Temple and Schur bounds for Cu₅ as a 5-site fragment of the triangular lattice

All 5 sites are Cu²⁺ (s = 1/2). H = Σ J Sᵢ·Sⱼ over 6 bonds (model values, cm⁻¹):
J = 80 on 1–2, 3–5
J = 60 on 2–4
J = −10 on 1–3, 2–3, 3–4
Bound E(S), the lowest energy of total spin S, and find the ground state's spin.

Bounds are rounded outwards (lower ones down, upper ones up), and the terms of Schur's sum are rounded up. Errors and differences come from the printed numbers.

With S(…) summing spins, H is H₀ = 60 S(1,4)·S₂ + 80 S₃·S₅ − 10 S(1,2,4)·S(3,5) plus V = 20 S₁·S₂ + 10 S₁·S₅ + 10 S₂·S₅ + 10 S₄·S₅. If S(1,4), S(1,2,4) and S(3,5) have spins a, b and c, H₀ has Kambe's levels ε = −30 a(a+1) + 35 b(b+1) + 45 c(c+1) − 5 S(S+1) − 82.5. Piece by piece,
  5 S(1,2,5)² ≥ 5×(1/2)×(3/2) = 3.75
  10 S₁·S₂ ≥ −10×(1/2)×(1/2 + 1) = −7.5
  10 S₄·S₅ ≥ −10×(1/2)×(1/2 + 1) = −7.5
Pairs in several pieces get their full J: 2×10 = 20 on 1–2. Subtract the squares' s(s+1) terms, 15×0.75 = 11.25. So V ≥ 3.75 − 7.5 − 7.5 − 11.25 = −22.5.

By Weyl, a sector's nth level is at least its nth ε − 22.5; ρ is this bound for n = 2. Its first Kambe state has ⟨H⟩ = η ≥ E, where each bond of V adds J × projection factors × the dot product of the groups it joins. V's squared elements w to other states follow from 6j symbols, and only nonzero ones are listed. Temple gives E ≥ η − Σw/(ρ − η) if η < ρ. The Schur complement gives E ≥ L if L < ρ and Σ w/(ε − 22.5 − L) ≤ η − L.

S = 1/2, 5 multiplets: (a, b, c) = (1, 1/2, 0) at ε = −120, (0, 1/2, 0) at −60, (1, 1/2, 1) at −30, (0, 1/2, 1) at 30, …
  η = −120 + 20×(1/2)×(−1) + 0 + 0 + 0 = −130, and ρ = −82.5.
  To (0, 1/2, 0) at −60: w = 20²×3/16 = 75
  To (1, 1/2, 1) at −30: w = (2×10 − 10 + 2×10)²×1/48 = 18.75
  Temple: E ≥ −130 − 93.75/47.5 ≥ −131.98.
  Schur: L = −131.76 works, as 75/49.26 + 18.75/79.26 ≤ 1.523 + 0.237 = 1.76 ≤ 1.76.

S = 3/2, 4 multiplets: (a, b, c) = (1, 1/2, 1) at ε = −45, (1, 3/2, 0) at −30, (0, 1/2, 1) at 15, (1, 3/2, 1) at 60.
  η = −45 + 20×(1/2)×(−1) + 10×(2/3)×(1/2)×(1/2) + 10×(−1/3)×(1/2)×(1/2) + 10×(2/3)×(1/2)×(1/2) = −52.5, and ρ = −52.5.
  To (0, 1/2, 1) at 15: w = (3×20 + 10 − 10)²×1/48 = 75
  Temple fails, as η ≥ ρ.
  Schur: L = −54.11 works, as 75/46.61 ≤ 1.61 ≤ 1.61.

Diagonalization certifies −131.27554 ≤ E(1/2) ≤ −131.27553. Errors from that upper end, relative to η − E ≈ −130 + 131.27553 = 1.27553, with Schur and Ritz keeping the lowest Kambe states exactly:
  Weyl: ≥ −142.5 (880%)
  Temple: ≥ −131.98 (55%)
  1 state: ≥ −131.76 (38%), ≤ −130 (100%)
  2 states: ≥ −131.292 (1.3%), ≤ −131.05 (18%)
  3 states: ≥ −131.27628 (0.059%), ≤ −131.2696 (0.46%)
  4 states: ≥ −131.27554 (<0.01%), ≤ −131.27553 (<0.01%)
Second-order perturbation theory, −130 − 75/60 − 18.75/90 ≈ −131.46, is too low by 14% of η − E.

For other spins Weyl gives E(5/2) ≥ 12.5 from (1, 3/2, 1). So S = 1/2 is lowest, by between −54.11 + 131.27553 = 77.16553 and −52.5 + 131.27554 = 78.77554 cm⁻¹.